The order of the low levels of LiHeH₂⁵⁺ (60° rhombus, R = 1.25 bohr)

Two electrons move in the continuum around fixed nuclei: He, Li, H(1) and H(2) go round a rhombus of side R, whose angle at He is 60°, where R = 1.25. In atomic units Ĥ = h₁ + h₂ + 1/r₁₂, with h = −∇²/2 − 2/r_He − 3/r_Li − 1/r_H(1) − 1/r_H(2). Energies omit the nuclear repulsion, 1/1.25 + 2/1.25 + 2·3/1.25 + 6/1.25 + 2/2.165 ≈ 12.924. The point group is Cs, with He at (0.94, 0, 0), Li at (−0.24, 0.41, 0), H(1) at (−1.18, −0.41, 0) and H(2) at (0, −0.82, 0). Levels are numbered 1¹A′, 2¹A′, … in each sector. How much of their order can be proved?

Bounds are rounded outwards (lower ones down, upper ones up). Gaps come from the printed numbers.

The states of h below −2.11 are counted by the eigenvalues above 1 of its Birman–Schwinger kernel. Expanding that in 1540 Sturmians, with a bound on the rest, shows that eigenvalue number 13 is at most 0.96, so there are only 12: 9×a′ + 3×a″. Gaussian orbitals |i⟩ approximate those, and 3×a″ + 6×a′ more allow for correlation. Bounds on their residuals prove h ≥ Σ eᵢ|i⟩⟨i| − 2.11(1 − P), where P projects on all 21. These are the main ones used below, with their radius about the centre of charge, their mean inverse distance from each kind of centre (which shows where they sit) and their e:

orbital | √⟨r²⟩ | ⟨1/r_He⟩ | ⟨1/r_Li⟩ | ⟨1/r_H(1)⟩ | ⟨1/r_H(2)⟩ | e
1a′ | 0.703 | 0.90 | 2.87 | 0.80 | 0.87 | −7.800
2a′ | 1.08 | 2.01 | 1.12 | 0.55 | 0.91 | −5.393
3a′ | 1.18 | 0.76 | 1.00 | 1.11 | 1.30 | −4.467
1a″ | 1.28 | 0.76 | 0.96 | 0.65 | 0.76 | −3.725
4a′ | 1.6 | 0.72 | 0.90 | 1.04 | 0.79 | −3.426
5a′ | 1.7 | 0.77 | 0.81 | 0.61 | 0.73 | −2.928

Without repulsion a configuration has its bare energy, the sum of its e. A state with an electron outside P is only known to lie above −7.800 − 2.11 = −9.910, a ceiling on every bound from these orbitals. Bazley's projection restores part of the repulsion: by Cauchy–Schwarz, 1/r₁₂ is at least the operator that is (Q r₁₂ Q)⁻¹ on a set Q of configurations and 0 elsewhere, so that replacement lowers every level. Here Q holds all 441 products, and the true Ĥ in the same space gives upper bounds (21 s). Each gap is relative to the level's distance below the one-electron ion at −7.799.

level | leading configuration (uncertified) | its bare energy | lower | upper | gap
1¹A′ | (1a′)² 95% | −7.800 − 7.800 = −15.600 | −14.098 | −13.969 | 2.1%
1³A′ | 1a′ 2a′ over 99% | −7.800 − 5.393 = −13.193 | −12.402 | −12.387 | 0.33%
2¹A′ | 1a′ 2a′ 93% | −7.800 − 5.393 = −13.193 | −12.151 | −12.068 | 1.9%
2³A′ | 1a′ 3a′ 99% | −7.800 − 4.467 = −12.267 | −11.491 | −11.464 | 0.74%
3¹A′ | 1a′ 3a′ 95% | −7.800 − 4.467 = −12.267 | −11.354 | −11.279 | 2.2%
1³A″ | 1a′ 1a″ 98% | −7.800 − 3.725 = −11.525 | −10.743 | −10.718 | 0.86%
1¹A″ | 1a′ 1a″ 96% | −7.800 − 3.725 = −11.525 | −10.645 | −10.591 | 1.9%
3³A′ | 1a′ 4a′ 99% | −7.800 − 3.426 = −11.226 | −10.523 | −10.495 | 1.0%
4¹A′ | 1a′ 4a′ 95% | −7.800 − 3.426 = −11.226 | −10.454 | −10.394 | 2.3%
4³A′ | 1a′ 5a′ 94% | −7.800 − 2.928 = −10.728 | −10.079 | −10.043 | 1.6%
5¹A′ | 1a′ 5a′ 88% | −7.800 − 2.928 = −10.728 | −10.045 | −9.991 | 2.5%

The same calculation puts every other level at −9.910 or above, so exactly 6·1 + 5·3 = 21 states lie lower, counting each level's spin and spatial degeneracy. The proved order is 1¹A′ < 1³A′ < 2¹A′ < 2³A′ < 3¹A′ < 1³A″ < 1¹A″ < 3³A′ < 4¹A′ < {4³A′, 5¹A′}, with overlapping enclosures in braces.

Separate Temple–Lehmann bounds with correlated Gaussians narrow 1¹A′ to [−13.980053, −13.979875], 1³A′ to [−12.388869, −12.388356], 2¹A′ to [−12.0782, −12.0768], 3¹A′ to [−11.2943, −11.2909] and 1³A″ to [−10.72617, −10.72481].

Where one configuration makes up at least half of both a triplet and a singlet of the same symmetry, the best of these enclosures test Hund's rule. The means are those of the pure configuration in each spin:

configuration | levels | ⟨r₁₂⟩ | ⟨1/r₁₂⟩ | singlet − triplet | lower level
1a′ 2a′ | 1³A′, 2¹A′ | 1.38, 1.17 | 0.822, 1.16 | [0.310156, 0.312069] | triplet
1a′ 3a′ | 2³A′, 3¹A′ | 1.40, 1.25 | 0.825, 1.04 | [0.1697, 0.2001] | triplet
1a′ 1a″ | 1³A″, 1¹A″ | 1.40, 1.27 | 0.837, 1.02 | [0.07981, 0.13517] | triplet
1a′ 4a′ | 3³A′, 4¹A′ | 1.54, 1.49 | 0.751, 0.891 | [0.041, 0.129] | triplet
1a′ 5a′ | 4³A′, 5¹A′ | 1.66, 1.62 | 0.710, 0.802 | [−0.002, 0.088] | undecided